Casimir bounds for Mn₆Cu₃ as a 9-site fragment of the face-centred cubic lattice

Sites 1, 2, 4, 7, 8, 9 are Mn²⁺ (s = 5/2); sites 3, 5, 6 are Cu²⁺ (s = 1/2). H = Σ J Sᵢ·Sⱼ over 13 bonds (model values, cm⁻¹):
J = 30 on 1–5, 2–3, 2–5, 3–8, 3–9, 4–6, 5–7, 5–8
J = 6 on 1–4, 1–7, 2–8, 4–7, 8–9
Bound E₀, the lowest of its 373,248 energies, by splitting H into solvable pieces.

Bounds are rounded outwards (lower ones down, upper ones up). Gaps, the slack and its shares come from the printed numbers.

If H is a sum of pieces, E₀ is at least the sum of their lowest eigenvalues. S(A) sums the spins on the sites A, so S(A)² = Σ s(s+1) + 2Σ Sᵢ·Sⱼ. Two such spins of sizes a and b, coupled to c (written a ⊗ b → c), have S(A)·S(B) = [c(c+1) − a(a+1) − b(b+1)]/2. Images are under (1 7).

Minimizing each bond, E₀ ≥ −5×6×(5/2)×(5/2 + 1) − 8×30×(1/2)×(5/2 + 1) = −682.5. That would need S₈·S(2,3,5,9) = −2×8.75 − 2×1.75 = −21, below its minimum −17.5.

A star is a site with some of its neighbours. A linear program shares the couplings among stars:
  30 S₅·S(1,2,7,8) ≥ −30×(1/2)×(10 + 1) = −165
  30 S₃·S(2,8,9) ≥ −30×(1/2)×(15/2 + 1) = −127.5
  3 S₄·S(1,6,7) ≥ −3×(5/2)×(11/2 + 1) = −48.75
  3 S₁·S(4,7) ≥ −3×(5/2)×(5 + 1) = −45; likewise S₇·S(1,4)
  6 S₈·S(2,9) ≥ −6×(5/2)×(5 + 1) = −90
  27 S₄·S₆ ≥ −27×(1/2)×(5/2 + 1) = −47.25
Pairs in several pieces get their full J: 2×3 = 6 on 1–4, 1–7; 27 + 3 = 30 on 4–6 (and pairs equivalent by symmetry). So E₀ ≥ −165 − 127.5 − 48.75 − 2×45 − 90 − 47.25 = −568.5. No weights do better: ⟨Sᵢ·Sⱼ⟩ = −7.25 on 1–4, 4–7; −1.25 on 1–5, 2–3, 3–8, 5–7, 5–8; −7.75 on 1–7; −1.75 on 2–5, 3–9, 4–6; −8.25 on 2–8; −6.75 on 8–9 obeys all such inequalities at this energy. But it makes S(1,4,7)² = 26.25 + 2×(−2×7.25 − 7.75) = −18.25, below its minimum 0.75.

Adding triangles:
  30 S₅·S(1,2,7,8) ≥ −30×(1/2)×(10 + 1) = −165
  18 S₃·S(2,8,9) ≥ −18×(1/2)×(15/2 + 1) = −76.5
  3 S(1,4,7)² ≥ 3×(1/2)×(3/2) = 2.25
  3 S(2,3,8)² ≥ 3×(1/2)×(3/2) = 2.25
  6 S₃·S(2,9) ≥ −6×(1/2)×(5 + 1) = −18
  3 S(3,8,9)² ≥ 3×(1/2)×(3/2) = 2.25
  30 S₄·S₆ ≥ −30×(1/2)×(5/2 + 1) = −52.5
Pairs in several pieces get their full J: 18 + 2×6 = 30 on 2–3, 3–8, 3–9. Subtract the squares' s(s+1) terms, 6×0.75 + 21×8.75 = 188.25. So E₀ ≥ −165 − 76.5 + 2.25 + 2.25 − 18 + 2.25 − 52.5 − 188.25 = −493.5. Bicliques such as S(1,7)·S(4,5) gain nothing.

S(A)², S(B)² and S(A)·S(B) commute, so mixed pieces are solvable too, bonded or not:
  30 S₅·S(1,2,7,8) + S(1,2,7,8)² is least at 1/2 ⊗ 7 → 13/2: 30×(−4) + 56 = −64
  −2 S(1,7)·S(2,8) + 0.5 S(1,7)² + 1.25 S(2,8)² is least at 5 ⊗ 4 → 9: −2×20 + 0.5×30 + 1.25×20 = 0
  30 S₃·S(2,8,9) + 1.7 S(2,8,9)² is least at 1/2 ⊗ 7/2 → 3: 30×(−2.25) + 1.7×15.75 = −40.725
  6 S₄·S(1,6,7) + 1.35 S(1,6,7)² is least at 5/2 ⊗ 11/2 → 3: 6×(−16.25) + 1.35×35.75 = −49.2375
  −1.9 S₂·S(8,9) + 1.3 S(8,9)² is least at 5/2 ⊗ 1 → 7/2: −1.9×2.5 + 1.3×2 = −2.15
  −2.7 S₆·S(1,7) + 0.15 S(1,7)² is least at 1/2 ⊗ 4 → 9/2: −2.7×2 + 0.15×20 = −2.4
  −1.5 S₂·S₉ ≥ −1.5×(5/2)×(5/2) = −9.375
  24 S₄·S₆ ≥ −24×(1/2)×(5/2 + 1) = −42
Pairs in several pieces get their full J: 2 − 2 = 0 on 1–2, 1–8; 2.7 − 2.7 = 0 on 1–6; 2.7 + 2 + 1 + 0.3 = 6 on 1–7; 3.4 + 2.5 + 2 − 1.9 = 6 on 2–8; 3.4 − 1.5 − 1.9 = 0 on 2–9; 24 + 6 = 30 on 4–6; 3.4 + 2.6 = 6 on 8–9. Subtract the squares' s(s+1) terms, 1.35×0.75 + 18.2×8.75 = 160.2625. So E₀ ≥ −64 − 40.725 − 49.2375 − 2.15 − 2.4 − 9.375 − 42 − 160.2625 = −370.15.

Any state's mean energy bounds E₀ from above. A collinear state with 3, 4, 5 down frustrates 1–7, 2–8, 8–9 and gives −10×37.5 + 3×37.5 = −262.5. In a coupled state Sᵢ acts as gᵢS(A) (projection theorem), with g = 1 at first. Joining A to B adds the energy K times the product S(A)·S(B), where K = Σ J gᵢgⱼ over the bonds between them:
  Align S(1,7) to 5: g = 1/2, inner bonds 6×6.25 = 37.5.
  Align S(2,9) to 5: g = 1/2.
  S₄ with S₆, 5/2 ⊗ 1/2 → 2: product (6 − 8.75 − 0.75)/2 = −1.75, K = 30, energy −52.5; g scales by (8.75 − 1.75)/6 = 7/6 and −1/6.
  S(2,9) with S₈, 5 ⊗ 5/2 → 9/2: product (24.75 − 30 − 8.75)/2 = −7, K = 2×6×(1/2) = 6, energy −42; g scales by (30 − 7)/24.75 = 92/99 and 7/99.
  S(1,7) with S(4,6), 5 ⊗ 2 → 3: product (12 − 30 − 6)/2 = −12, K = 2×6×(1/2)×(7/6) = 7, energy −84; g scales by (30 − 12)/12 = 3/2 and −1/2.
  S(2,8,9) with S₃, 9/2 ⊗ 1/2 → 4: product (20 − 24.75 − 0.75)/2 = −2.75, K = 2×30×(46/99) + 30×(7/99) = 30, energy −82.5; g scales by (24.75 − 2.75)/20 = 11/10 and −1/10.
  S(1,4,6,7) with S(2,3,8,9), 3 ⊗ 4 → 7: product (56 − 12 − 20)/2 = 12, K = 0, energy 0; g scales by (12 + 12)/56 = 3/7 and 4/7.
  S(1,2,3,4,6,7,8,9) with S₅, 7 ⊗ 1/2 → 13/2: product (48.75 − 56 − 0.75)/2 = −4, K = 2×30×(9/28) + 30×(92/315) + 30×(2/45) = 617/21, energy −2468/21.
So E₀ ≤ 37.5 − 52.5 − 42 − 84 − 82.5 − 2468/21 = −14323/42, with S = 13/2.

method | certified E₀ | relative gap to −357.27
13 bonds | ≥ −682.50 | 91%
+ 43 stars | ≥ −568.50 | 59%
+ 5 triangles | ≥ −493.50 | 38%
+ 3 bicliques | ≥ −493.50 | 38%
8 pieces as above | ≥ −370.15 | 3.6%
best mixed pieces found (1 s) | ≥ −367.86 | 3.0%
SDP, ⟨O†O⟩ ≥ 0 for O linear in the spins (29 moments, <0.1 s) | ≥ −574.21 | 61%
SDP, O quadratic (408 moments, 0.2 s) | ≥ −360.96 | 1.0%
collinear | ≤ −262.50 | 27%
coupled | ≤ −341.02 | 4.5%
matrix-product state (63 multiplets kept, S = 9/2, 3 s) | ≤ −357.27 | 0

Uncertified ⟨Sᵢ·Sⱼ⟩, averaged over images, in the matrix-product state (coupled state in brackets): −5.84 (−7.00) on 1–4, −1.14 (−1.29) on 1–5, 1.25 (6.25) on 1–7, −1.50 (−1.28) on 2–3, −0.83 (−1.17) on 2–5, −2.70 (−3.50) on 2–8, 0.13 (−0.19) on 3–8, −0.98 (−1.28) on 3–9, −1.73 (−1.75) on 4–6, −0.77 (−0.18) on 5–8, −6.63 (−3.50) on 8–9. The last split's slack, −357.27 + 370.15 = 12.88, divides among its pieces by how far their means in that state (from unrounded correlations) exceed their minima:
piece | mean | minimum | share with images
−2 S(1,7)·S(2,8) + 0.5 S(1,7)² + 1.25 S(2,8)² | 4.0 | 0 | 31%
−1.9 S₂·S(8,9) + 1.3 S(8,9)² | 1.0 | −2.15 | 24%
−1.5 S₂·S₉ | −7.6 | −9.375 | 14%
6 S₄·S(1,6,7) + 1.35 S(1,6,7)² | −47.6 | −49.2375 | 13%
30 S₅·S(1,2,7,8) + S(1,2,7,8)² | −62.9 | −64 | 9%
−2.7 S₆·S(1,7) + 0.15 S(1,7)² | −1.85 | −2.4 | 4%
24 S₄·S₆ | −41.63 | −42 | 3%
30 S₃·S(2,8,9) + 1.7 S(2,8,9)² | −40.43 | −40.725 | 2%